A particle in a polyiamond of 32 triangles

·· ·· ·· ·· ·· ·· ▲A ·· ·· ·· ·· ··
·· ·· ·· ▲B ·· ▲C ▼D ▲E ▼F ·· ·· ··
▲G ▼H ▲I ▼J ▲K ▼L ▲M ▼N ▲O ▼P ▲Q ··
·· ·· ·· ·· ▼R ▲S ▼T ▲U ▼V ▲W ▼X ▲Y
·· ·· ·· ·· ·· ▼Z ▲a ▼b ▲c ▼d ▲e ▼f

These equilateral triangles of side 1 are joined along their common edges. Bound the lowest eigenvalue λ₁ of the continuum −∇² with hard walls. Where is the particle?

Bounds are rounded outwards (lower ones down, upper ones up), and the tabulated levels μ are rounded down. Gaps come from the printed bounds.

The area is 8√3, so Faber–Krahn gives λ₁ ≥ 1.311. Along the three lattice directions, chord lengths ℓ are at most (6, 5, 4) in N; (6, 4, 4) in M; (6, 5, 3) in O. Each chord costs at least π²/ℓ², |∇ψ|² is 2/3 of the three squared derivatives' sum, and no triangle, listed or not, has a smaller Σ1/ℓ² than the first, so λ₁ ≥ (2π²/3)(1/36 + 1/25 + 1/16) ≥ 0.8571.

Crouzeix–Raviart functions are linear on each triangle and match only at edge midpoints. Their lowest level μ obeys μu = 16u − 4s, where s sums u over the other edges of an edge's two triangles. By Collatz–Wielandt, the largest s/u for any positive u on the 38 inner edges bounds μ from below:

edge | u | s | s/u ≤
AD | 19 | 28 + 39 = 67 | 3.527
BJ | 13 | 14 + 31 = 45 | 3.462
CD | 28 | 19 + 42 + 39 = 100 | 3.572
CL | 42 | 28 + 50 + 73 = 151 | 3.596
DE | 39 | 19 + 28 + 29 + 63 = 139 | 3.565
EF | 29 | 39 + 63 = 102 | 3.518
EN | 63 | 39 + 29 + 83 + 76 = 227 | 3.604
GH | 2 | 5 | 2.500
HI | 5 | 2 + 14 = 16 | 3.200
IJ | 14 | 13 + 5 + 31 = 49 | 3.500
JK | 31 | 13 + 14 + 50 + 34 = 111 | 3.581
KL | 50 | 42 + 31 + 34 + 73 = 180 | 3.600
KR | 34 | 31 + 50 + 38 = 119 | 3.500
LM | 73 | 42 + 50 + 83 + 86 = 261 | 3.576
MN | 83 | 63 + 73 + 86 + 76 = 298 | 3.591
MT | 86 | 73 + 83 + 68 + 85 = 309 | 3.594
NO | 76 | 63 + 83 + 49 + 78 = 273 | 3.593
OP | 49 | 76 + 78 + 21 = 175 | 3.572
OV | 78 | 76 + 49 + 84 + 72 = 281 | 3.603
PQ | 21 | 49 + 26 = 75 | 3.572
QX | 26 | 21 + 48 + 24 = 93 | 3.577
RS | 38 | 34 + 68 + 35 = 137 | 3.606
ST | 68 | 86 + 38 + 35 + 85 = 244 | 3.589
SZ | 35 | 38 + 68 + 20 = 126 | 3.600
TU | 85 | 86 + 68 + 84 + 67 = 305 | 3.589
UV | 84 | 78 + 85 + 67 + 72 = 302 | 3.596
Ub | 67 | 85 + 84 + 35 + 37 = 241 | 3.598
VW | 72 | 78 + 84 + 48 + 49 = 259 | 3.598
WX | 48 | 26 + 72 + 49 + 24 = 171 | 3.563
Wd | 49 | 72 + 48 + 31 + 25 = 176 | 3.592
XY | 24 | 26 + 48 + 10 = 84 | 3.500
Yf | 10 | 24 + 10 = 34 | 3.400
Za | 20 | 35 + 35 = 70 | 3.500
ab | 35 | 67 + 20 + 37 = 124 | 3.543
bc | 37 | 67 + 35 + 31 = 133 | 3.595
cd | 31 | 49 + 37 + 25 = 111 | 3.581
de | 25 | 49 + 31 + 10 = 90 | 3.600
ef | 10 | 10 + 25 = 35 | 3.500

So μ ≥ 16 − 4×137/38 = 30/19, from RS. Liu's bound 1/λ₁ ≤ 1/μ + (0.1893h)² allows for what such functions miss on triangles of side h. With h = 1 it gives λ₁ ≥ 1.494. From above, take a continuous piecewise linear ψ with these values on the lattice with h = 1/2, where dots lie on the wall:

                             ·
                           ·   ·
                 ·       ·   2   ·   ·   ·
               ·   ·   ·   5   5   3   ·
     ·   ·   ·   1   ·   7  10   9   ·   ·   ·
   ·   0   0   1   3   8  13  15  13   9   5   ·
 ·   ·   ·   ·   ·   6  13  18  19  17  12   6   ·
                   ·   8  15  19  19  16  11   5   ·
                     ·   8  13  16  15  12   8   3   ·
                       ·   5   8   9   8   6   3   ·
                         ·   ·   ·   ·   ·   ·   ·

With Σψ² = 5019 and Σψψ′ = 13303 over neighbouring pairs, λ₁ ≤ 32(15057 − 13303)/(15057 + 13303) ≤ 1.980. On finer meshes, the same two methods give:

h | edges | μ | lower | upper | gap/upper | time
1/2 | 172 | 1.777 | 1.749 | 1.971 | 11% | 10 ms
1/4 | 728 | 1.824 | 1.816 | 1.895 | 4.2% | 30 ms
1/8 | 2992 | 1.842 | 1.840 | 1.870 | 1.6% | 70 ms
1/16 | 12128 | 1.8499 | 1.849 | 1.861 | 0.64% | 0.8 s (also bounding λ₂ to λ₅)

Given λ₂ ≥ 3.65 from the last mesh, Lehmann–Goerisch with 2553 quartic functions narrows this to 1.855106 ≤ λ₁ ≤ 1.855157.

From the largest down, the probabilities in the best trial state, and in brackets those of the Crouzeix–Raviart eigenvector at h = 1 (both uncertified), are U 12.3% (10.6%), V 11.8% (10.3%), T 11.5% (10.7%), M 10.2% (10.9%), O 7.3% (8.0%), N 7.2% (9.3%), W 6.7% (5.5%), b 4.8% (3.9%), S 4.3% (4.0%), L 4.1% (5.2%), d 3.0% (2.2%), X 2.4% (1.9%) and the other 20 together 14.4% (17.5%).